The anatomy of a DQG certificate for S-nitrosomethanethiol (CH₃SNO), (8e, 8o)

The model geometry is Cs, with these bond lengths in Å: C–S 1.79; N–S 1.82; N–O 1.17; C–H1, C–H3 1.09; C–H2 1.10. Angles: N–S–C 102°, O–N–S 117°, H2–C–S 107°, H1–C–S 111°. Dihedrals: H1–C–S–N −119°, O–N–S–C 0°, N–S–C–H2 0°. H is the Coulomb Hamiltonian of 8 electrons in the 8 natural orbitals of a ¹A′ CASSCF/cc-pVDZ solution, with 16 inner orbitals (14 a′, 2 a″) kept full. This finite model is defined by its integrals in double precision, and its lower bounds say nothing about the continuum.

Orbitals (Cs labels; main atomic weights):
1 (a′): σ(C–H); H 1s 45%, C 2s 38%
2 (a′): σ(C–H2); C 2p 57%, H2 1s 27%
3 (a″): σ(C–H1, C–H3); C 2p 55%, H1/H3 1s 43%
4 (a″): π(N–O); O 2p 60%, N 2p 38%
5 (a″): π*(N–O); N 2p 55%, O 2p 39%
6 (a″): σ*(C–H1, C–H3); H1/H3 1s 53%, C 2p 37%
7 (a′): σ*(C–H); C 2p 34%, H1/H3 1s 32%
8 (a′): σ*(C–H); C 2s 34%, H2 1s 32%, H1/H3 1s 20%

The determinant Φ with occupations |22220000⟩ lies at −566.3624 hartree. E is H's lowest singlet eigenvalue, in millihartree (mEh) from there, and −E will be called the correlation energy. Which spin and symmetry blocks of the D, Q and G conditions carry the lower bound, and which squares hold its slack?

Energy bounds are rounded outwards (lower ones down, upper ones up). The gaps and percentages that follow come from the printed numbers, except the channels' shares in Φ and Ψ, which are rounded to add up to 100%.

⟨H⟩ is linear in the one- and two-electron density matrices (the moments), so its minimum under conditions that every state obeys is a lower bound, here certified in interval arithmetic. The minimizing moments are called the optimum. With annihilators a, occupations n = a†a and their total N, ⟨B†B⟩ ≥ 0 for any linear combination B of monomials aa (D), a†a† (Q) or a†a (G). For aaa (T1) or a†aa (T2), the three-electron terms cancel in ⟨B†B + BB†⟩ ≥ 0. T2′ is ⟨B†B + CC†⟩ ≥ 0, where C is of type a†aa and B adds single annihilators to it. The moments are spin-invariant, and obey the sum rules ⟨X(N − 8)⟩ = ⟨XS_z⟩ = 0 for X = 1 or a†a. So the 8 electrons form 10 singlet and 18 triplet pairs, as do the 8 holes. The singlet operators are P(p,q) = (a_p↑a_q↓ + a_q↑a_p↓)/√2, P(p,p) = a_p↑a_p↓ and C(p,q) = (a†_p↑a_q↑ + a†_p↓a_q↓)/√2, and the triplets are represented by R(p,q) = a_p↑a_q↑ and M(p,q) = a†_p↑a_q↓. Each condition thus splits into a singlet and a triplet channel, which are matrices with a row for each operator.

Full CI (900 ¹A′ functions) gives a state Ψ with the leading weights |22220000⟩ 0.926, |22202000⟩ 0.046, |22020200⟩ 0.0040, |11220011⟩ 0.0038, |21120110⟩ 0.0038, |12120101⟩ 0.0038 and occupations 1.984, 1.980, 1.979, 1.906, 0.094, 0.019, 0.019, 0.018. Ψ proves E ≤ −99.6972 and is numerically exact, so a lower bound's gap to that is its own slack. DQG gives E ≥ −103.52 in 0.7 s, a gap of 3.8228 mEh, or 3.8% of the correlation energy.

The multipliers found write H − L = Σ w B†B, with L the bound and w ≥ 0 in mEh, up to the sum rules and the spin average. So in Φ the squares add up to −L = 103.52 mEh. These are the largest, with the leading terms of each normalized B (all such details are uncertified).
block | terms of B that annihilate Φ | its other terms | w | ⟨B†B⟩ in Φ | product
G singlet A′ | 0.96 C(4,5) + … | 0.21 C(5,4) + 0.07 C(4,4) − 0.05 C(3,3) + … | 604 | 0.046 | 27.8
G singlet A′ | 0.42 C(1,8) − 0.41 C(5,5) + 0.40 C(2,7) + … | −0.41 C(4,4) + 0.16 C(1,1) + 0.15 C(3,3) + 0.11 C(2,2) − 0.07 C(6,3) + … | 1525 | 0.014 | 21.4
G triplet A′ | 0.58 M(3,6) − 0.56 M(2,7) − 0.53 M(1,8) + … | −0.07 M(6,3) + 0.07 M(7,2) + 0.06 M(8,1) − 0.02 M(8,2) + 0.02 M(7,1) | 629 | 0.015 | 9.44
G singlet A′ | 0.52 C(3,6) − 0.34 C(1,7) − 0.32 C(2,8) + … | −0.24 C(4,4) + 0.22 C(3,3) + 0.07 C(1,1) + 0.06 C(6,3) − 0.05 C(2,2) + … | 963 | 0.0082 | 7.90
That is 64% of the sum.

In Ψ they add up to the gap, and the bound would be exact if every B annihilated Ψ. These are the largest there.
block | terms of B that annihilate Φ | its other terms | w | ⟨B†B⟩ in Ψ | product
G singlet A″ | 0.49 C(3,2) − 0.47 C(6,7) − 0.47 C(2,3) + … | none above 0.01 | 179 | 0.0022 | 0.394
G singlet A′ | 0.49 C(2,8) + 0.48 C(1,2) + 0.45 C(1,7) + … | 0.15 C(3,3) − 0.14 C(2,2) + 0.03 C(8,2) + … | 686 | 0.00038 | 0.261
D triplet A″ | 0.58 R(3,8) − 0.57 R(1,6) + 0.49 R(3,7) + … | none above 0.01 | 450 | 0.00054 | 0.243
G singlet A″ | 0.47 C(1,3) − 0.47 C(1,6) + 0.39 C(3,8) + … | 0.03 C(8,3) − 0.02 C(6,1) + 0.02 C(7,3) − 0.01 C(6,2) | 702 | 0.00034 | 0.239
That is 30% of the sum.

Each channel's share of those two sums, over all its squares before rounding, and the bound without it:
channel | rows | in Φ | in Ψ | E ≥ without it | factor on the gap
D singlet | 36 | 8% | 4% | −105.03 | ×1.39
D triplet | 28 | < 1% | 16% | −103.68 | ×1.04
Q singlet | 36 | 9% | 8% | −105.22 | ×1.44
Q triplet | 28 | < 1% | < 1% | −103.53 | ×1.00
G singlet | 64 | 65% | 54% | −324 | ×58.7
G triplet | 64 | 18% | 18% | −109.74 | ×2.63

Without the G singlet, the optimum violates G, for example on orbitals 3 [σ(C–H1, C–H3)], 4 [π(N–O)] and 5 [π*(N–O)]. Take B₁ = n₃↑, B₂ = n₄↓ and B₃ = n₅↓.
rounded mean of | Ψ | optimum
B₁†B₁ = n₃↑ | 0.990 | 0.857
B₂†B₂ = n₄↓ | 0.953 | 0.671
B₃†B₃ = n₅↓ | 0.047 | 0.329
B₁†B₂ = n₃↑n₄↓ | 0.943 | 0.667
B₁†B₃ = n₃↑n₅↓ | 0.047 | 0.320
B₂†B₃ = n₄↓n₅↓ | 0.000 | 0.000
For B = B₁ − B₂ − B₃, the last column gives ⟨B†B⟩ = 0.857 + 0.671 + 0.329 − 2×0.667 − 2×0.320 + 2×0.000 = −0.117, against 0.010 in Ψ.

Without the G triplet, the optimum violates G, for example on orbitals 1 [σ(C–H)], 4 [π(N–O)], 5 [π*(N–O)] and 7 [σ*(C–H)]. Take B₁ = a†₅↑a₄↓, B₂ = a†₄↑a₅↓ and B₃ = a†₁↑a₇↓.
rounded mean of | Ψ | optimum
B₁†B₁ = n₄↓(1−n₅↑) = n₄↓ − n₄↓n₅↑ | 0.9529 | 0.9528
B₂†B₂ = (1−n₄↑)n₅↓ = n₅↓ − n₄↑n₅↓ | 0.0470 | 0.0469
B₃†B₃ = (1−n₁↑)n₇↓ = n₇↓ − n₁↑n₇↓ | 0.0022 | 0.0072
B₁†B₂ = a†₄↓a₅↑a†₄↑a₅↓ = −a†₄↑a†₄↓a₅↓a₅↑ | 0.2117 | 0.2117
B₁†B₃ = a†₄↓a₅↑a†₁↑a₇↓ = −a†₁↑a†₄↓a₇↓a₅↑ | −0.0001 | −0.0236
B₂†B₃ = a†₅↓a₄↑a†₁↑a₇↓ = −a†₁↑a†₅↓a₇↓a₄↑ | 0.0000 | 0.0025
For B = B₁ − 4B₂ + 3B₃, the last column gives ⟨B†B⟩ = 0.9528 + 16×0.0469 + 9×0.0072 − 8×0.2117 − 6×0.0236 − 24×0.0025 = −0.1272, against 0.0305 in Ψ.

Without the Q singlet, the optimum violates Q, for example on orbitals 1 [σ(C–H)], 2 [σ(C–H2)], 4 [π(N–O)] and 5 [π*(N–O)]. Take B₁ = a†₁↑a†₂↓ and B₂ = a†₄↑a†₅↓.
rounded mean of | Ψ | optimum
B₁†B₁ = (1−n₁↑)(1−n₂↓) = 1 − n₁↑ − n₂↓ + n₁↑n₂↓ | 0.002 | 0.006
B₂†B₂ = (1−n₄↑)(1−n₅↓) = 1 − n₄↑ − n₅↓ + n₄↑n₅↓ | 0.000 | 0.000
B₁†B₂ = a₂↓a₁↑a†₄↑a†₅↓ = a†₄↑a†₅↓a₂↓a₁↑ | 0.000 | −0.008
In the last column B₂ has a mean square of about zero, which by Cauchy–Schwarz leaves no room for such a cross term. For B = B₁ + B₂, ⟨B†B⟩ = 0.006 + 0.000 − 2×0.008 = −0.010, against 0.002 in Ψ.

Without the D singlet, the optimum violates D, for example on orbitals 4 [π(N–O)], 5 [π*(N–O)] and 8 [σ*(C–H)]. Take B₁ = a₄↓a₄↑, B₂ = a₅↓a₅↑ and B₃ = a₈↓a₈↑.
rounded mean of | Ψ | optimum
B₁†B₁ = n₄↑n₄↓ | 0.953 | 0.953
B₂†B₂ = n₅↑n₅↓ | 0.047 | 0.046
B₃†B₃ = n₈↑n₈↓ | 0.004 | 0.002
B₁†B₂ = a†₄↑a†₄↓a₅↓a₅↑ | −0.212 | −0.212
B₁†B₃ = a†₄↑a†₄↓a₈↓a₈↑ | 0.000 | 0.002
B₂†B₃ = a†₅↑a†₅↓a₈↓a₈↑ | 0.000 | −0.010
For B = B₁ + 4B₂ + 4B₃, the last column gives ⟨B†B⟩ = 0.953 + 16×0.046 + 16×0.002 − 8×0.212 + 8×0.002 − 32×0.010 = −0.279, against 0.073 in Ψ.

Without the D triplet, the optimum violates D, for example on orbitals 1 [σ(C–H)], 2 [σ(C–H2)], 3 [σ(C–H1, C–H3)], 6 [σ*(C–H1, C–H3)] and 7, 8 [σ*(C–H)]. Take B₁ = a₇↑a₁↑, B₂ = a₈↑a₂↑ and B₃ = a₆↑a₃↑.
rounded mean of | Ψ | optimum
B₁†B₁ = n₁↑n₇↑ | 0.00785 | 0.00766
B₂†B₂ = n₂↑n₈↑ | 0.00624 | 0.00498
B₃†B₃ = n₃↑n₆↑ | 0.00188 | 0.00179
B₁†B₂ = a†₁↑a†₇↑a₈↑a₂↑ | −0.00548 | −0.00600
B₁†B₃ = a†₁↑a†₇↑a₆↑a₃↑ | 0.00113 | 0.00053
B₂†B₃ = a†₂↑a†₈↑a₆↑a₃↑ | 0.00079 | 0.00058
For B = 3B₁ + 4B₂ − 2B₃, the last column gives ⟨B†B⟩ = 9×0.00766 + 16×0.00498 + 4×0.00179 − 24×0.00600 − 12×0.00053 − 16×0.00058 = −0.00386, against 0.02029 in Ψ.

Dropping a single symmetry block of G gives these lower bounds, and factors on the gap.
symmetry | rows | singlet | triplet
A′ | 32 | −316 (×56.6) | −109.48 (×2.56)
A″ | 32 | −110.24 (×2.76) | −103.97 (×1.12)

Adding three-index channels to DQG, one at a time:
added | rows | E ≥ | gap closed | seconds
T1 doublet | 168 | −100.395 | 82% | 1.3
T1 quartet | 56 | −102.96 | 15% | 0.8
T2′ doublet | 520 | −99.7756 | 98% | 7.3
T2′ quartet | 224 | −100.577 | 77% | 1.5
all four | 968 | −99.7752 | 98% | 9.6